Temple's inequality by Wick ordering in two dimensions

(a) A particle in two dimensions has H = −∇² + V with V = x⁴/5 + y⁴/10 − xy²/4 + 4x² − xy/10 + y² (ħ²/2m = 1). E₀ is its lowest energy. Enclose E₀ from the mean and variance of H in a Gaussian.
(b) As in (a), with V = x⁴/5 + y⁴/5 − xy²/4 + 4x² − xy/10 + y².
(c) As in (a), with V = x⁴/5 + y⁴ − xy²/4 + 4x² − xy/10 + y².

Bounds are rounded outwards (lower ones down, upper ones up), and energy variances are rounded up. Gaps and percentages come from the rounded numbers as printed.

(a) The ground state is unchanged by every reversal of coordinates that keeps V; let E₁ be the next such level. With V₀ = 4x² + y²,
  V − V₀ = (1/5)(x² − 5y²/8)² + (7/320)(y² − 20/7)² + (1/4)(xy − y/2 − 1/5)² + (1/16)(y − 2/5)² − 139/700
V₀'s first such excited state is the one that grows as y times its Gaussian, at 2 + 1 + 2 = 5, so E₁ ≥ 5 − 139/700 > 24/5 = ρ. If E₁ ≥ ρ, then (H − E₀)(H − ρ) ≥ 0, so a state of mean energy η < ρ and variance σ² gives Temple's bounds η − σ²/(ρ − η) ≤ E₀ ≤ η.

If a Gaussian φ² gives x the variance α, the Wick powers :x²: = x² − α, :x³: = x³ − 3αx and :x⁴: = x⁴ − 6αx² + 3α² are orthogonal, with ⟨(:xⁿ:)²⟩ = n!αⁿ. Mixed powers are their products. In them, the constant term of Hφ/φ is η and the rest gives σ².

Take φ = e^(−x² − y²/2), with variances (1/4, 1/2). Then
  Hφ/φ = x⁴/5 + y⁴/10 − xy²/4 − xy/10 + 3
    = (1/5):x⁴: + (1/10):y⁴: − (1/4):xy²: + (3/10):x²: − (1/10):xy: + (3/10):y²: − (1/8):x: + 249/80
  σ² = (1/5)²(3/32) + (1/10)²(3/2) + (1/4)²(1/8) + (3/10)²(1/8) + (1/10)²(1/8) + (3/10)²(1/2) + (1/8)²(1/4) ≤ 0.088
with 51% of that from :y²:. So η = 249/80 and E₀ ≥ 249/80 − 0.088/(24/5 − 249/80) > 3.060.

So 3.060 ≤ E₀ ≤ 3.113, a gap of 1.7% of the zero-point energy. Numerically (uncertified) E₀ ≈ 3.0997. On the same scale the lower bound misses it by 1.3%, and the upper by 0.43%.

(b) With V₀ = 4x² + y²,
  V − V₀ = (1/5)(x² − 5y²/8)² + (39/320)(y² − 40/39)² + (1/4)(xy − y/2 − 1/5)² + (3/16)(y − 2/15)² − 46/325
V₀'s first such excited state is the one that grows as y times its Gaussian, at 2 + 1 + 2 = 5, so E₁ ≥ 5 − 46/325 > 24/5 = ρ.

Take φ = e^(−x² − 3y²/4), with variances (1/4, 1/3). Then
  Hφ/φ = x⁴/5 + y⁴/5 − xy²/4 − xy/10 − 5y²/4 + 7/2
    = (1/5):x⁴: + (1/5):y⁴: − (1/4):xy²: + (3/10):x²: − (1/10):xy: − (17/20):y²: − (1/12):x: + 51/16
  σ² = (1/5)²(3/32) + (1/5)²(8/27) + (1/4)²(1/18) + (3/10)²(1/8) + (1/10)²(1/12) + (17/20)²(2/9) + (1/12)²(1/4) ≤ 0.194
with 83% of that from :y²:. So η = 51/16 and E₀ ≥ 51/16 − 0.194/(24/5 − 51/16) > 3.0671.

Take φ = e^(−21x²/20 − 3y²/5), with variances (5/21, 5/12). Then
  Hφ/φ = x⁴/5 + y⁴/5 − xy²/4 − 41x²/100 − xy/10 − 11y²/25 + 33/10
    = (1/5):x⁴: + (1/5):y⁴: − (1/4):xy²: − (87/700):x²: − (1/10):xy: + (3/50):y²: − (5/48):x: + 37129/11760
  σ² = (1/5)²(5000/64827) + (1/5)²(625/864) + (1/4)²(125/1512) + (87/700)²(50/441) + (1/10)²(25/252) + (3/50)²(25/72) + (5/48)²(5/21) ≤ 0.0438
with 66% of that from :y⁴:. So η = 37129/11760 and E₀ ≥ 37129/11760 − 0.0438/(24/5 − 37129/11760) > 3.1305.

So 3.1305 ≤ E₀ ≤ 3.1573, a gap of 0.85% of the zero-point energy. Numerically (uncertified) E₀ ≈ 3.15300. On the same scale the lower bounds 3.0671 and 3.1305 miss it by 2.7% and 0.71%, and the upper bounds 3.1875 and 3.1573 by 1.1% and 0.14%.

(c) With V₀ = 4x² + 9y²/4,
  V − V₀ = (1/5)(x² − 5y²/8)² + (59/64)(y² − 48/59)² + (1/4)(xy − y/2 − 1/5)² + (3/16)(y − 2/15)² − 2759/4425
V₀'s first such excited state is the one that grows as y times its Gaussian, at 2 + 3/2 + 3 = 13/2, so E₁ ≥ 13/2 − 2759/4425 > 29/5 = ρ.

Take φ = e^(−x² − y²), with variances (1/4, 1/4). Then
  Hφ/φ = x⁴/5 + y⁴ − xy²/4 − xy/10 − 3y² + 4
    = (1/5):x⁴: + :y⁴: − (1/4):xy²: + (3/10):x²: − (1/10):xy: − (3/2):y²: − (1/16):x: + 139/40
  σ² = (1/5)²(3/32) + (3/32) + (1/4)²(1/32) + (3/10)²(1/8) + (1/10)²(1/16) + (3/2)²(1/8) + (1/16)²(1/4) ≤ 0.394
with 71% of that from :y²:. So η = 139/40 and E₀ ≥ 139/40 − 0.394/(29/5 − 139/40) = 61483/18600 > 3.305.

Take φ = e^(−x² − 5y²/6), with variances (1/4, 3/10). Then
  Hφ/φ = x⁴/5 + y⁴ − xy²/4 − xy/10 − 16y²/9 + 11/3
    = (1/5):x⁴: + :y⁴: − (1/4):xy²: + (3/10):x²: − (1/10):xy: + (1/45):y²: − (3/40):x: + 4129/1200
  σ² = (1/5)²(3/32) + (243/1250) + (1/4)²(9/200) + (3/10)²(1/8) + (1/10)²(3/40) + (1/45)²(9/50) + (3/40)²(1/4) ≤ 0.215
with 90% of that from :y⁴:. So η = 4129/1200 and E₀ ≥ 4129/1200 − 0.215/(29/5 − 4129/1200) > 3.349.

So 3.349 ≤ E₀ ≤ 3.441, a gap of 2.7% of the zero-point energy. Numerically (uncertified) E₀ ≈ 3.4277. On the same scale the lower bounds 3.305 and 3.349 miss it by 3.6% and 2.3%, and the upper bounds 3.475 and 3.441 by 1.4% and 0.39%.